Ground state of 4 logarithmic charges on the interval (−2, 3) beside 3 fixed charges

4 classical unit charges move on the interval (−2, 3), with the pair energy −ln|x − x′|. Each also has the energy U(x) = −(1/2) ln|x + 2| − 3 ln|x| − 5 ln|x − 3|, from a charge 1/2 fixed at −2, a charge 3 fixed at 0 and a charge 5 fixed at 3. Find the lowest energy E₀, and how many charges lie on each side of 0.

Bounds, including the cost of any other n, are rounded outwards (lower ones down, upper ones up). Gaps come from the printed bounds.

With the order fixed, and the number n of charges left of 0, every term is convex, so the energy lies above its tangent plane and a stationary point is that sector's minimum. Following Stieltjes, let y = Π(x − x_i). The force on x_i from the other mobile charges is y″/(2y′), and must equal U′ = −(1/2)/(x + 2) − 3/x − 5/(x − 3). So (x³ − x² − 6x)y″ + (17x² + 11x − 36)y′ vanishes at all 4 zeros of y, and is a multiple of y. The leading power fixes the factor as 80x + λ, with λ still free.

Moving 80xy to the left leaves a tridiagonal eigenvalue problem for λ:
1 ↦ −80x
x ↦ −63x² + 11x − 36
x² ↦ −44x³ + 20x² − 84x
x³ ↦ −23x⁴ + 27x³ − 144x²
x⁴ ↦ 32x⁴ − 216x³
The leading minors of λ minus this matrix, by the three-term recursion, are
λ
λ² − 11λ − 2880
λ³ − 31λ² − 7952λ + 57600
λ⁴ − 58λ³ − 13451λ² + 342000λ + 16692480
λ⁵ − 90λ⁴ − 16563λ³ + 926440λ² + 45254016λ − 820316160

The last has 5 real roots. Each gives a y with a different n, as isolating its zeros in interval arithmetic shows, so every sector is covered. Σx and E use the unrounded zeros.
λ | Σx | zeros | n | E, at least
−105.342 | −5.971 | −1.95, −1.742, −1.383, −0.896 | 4 | −27.9162
−45.291 | −3.36 | −1.937, −1.672, −1.197, 1.445 | 3 | −29.762612
14.881 | −0.744 | −1.915, −1.54, 0.999, 1.711 | 2 | −27.8483
78.422 | 2.018 | −1.862, 0.712, 1.282, 1.887 | 1 | −22.0736
147.33 | 5.014 | 0.525, 0.981, 1.487, 2.021 | 0 | −11.9580
Each sector attains its E, so −29.762612 ≤ E₀ ≤ −29.762611, with n = 3. Any other n costs at least 1.8 more. For n = 3, y ≈ x⁴ + 3.360x³ + 0.6121x² − 7.047x − 5.601.

Cluster bounds, for comparison. Averaging over all subsets of m charges, E is 12/(m(m − 1)) times the mean energy of a subset in the weaker field tU, with t = (m − 1)/3. The same equation gives a subset's minimum. The last column is the gap per pair, relative to the unit coupling.
m | t | best positions | minimum | factor | lower bound | gap
2 | 1/3 | −1.859, 1.422 | −5.43378 | 6 | −32.603 | 47%
3 | 2/3 | −1.916, −1.408, 1.439 | −15.44097 | 2 | −30.882 | 19%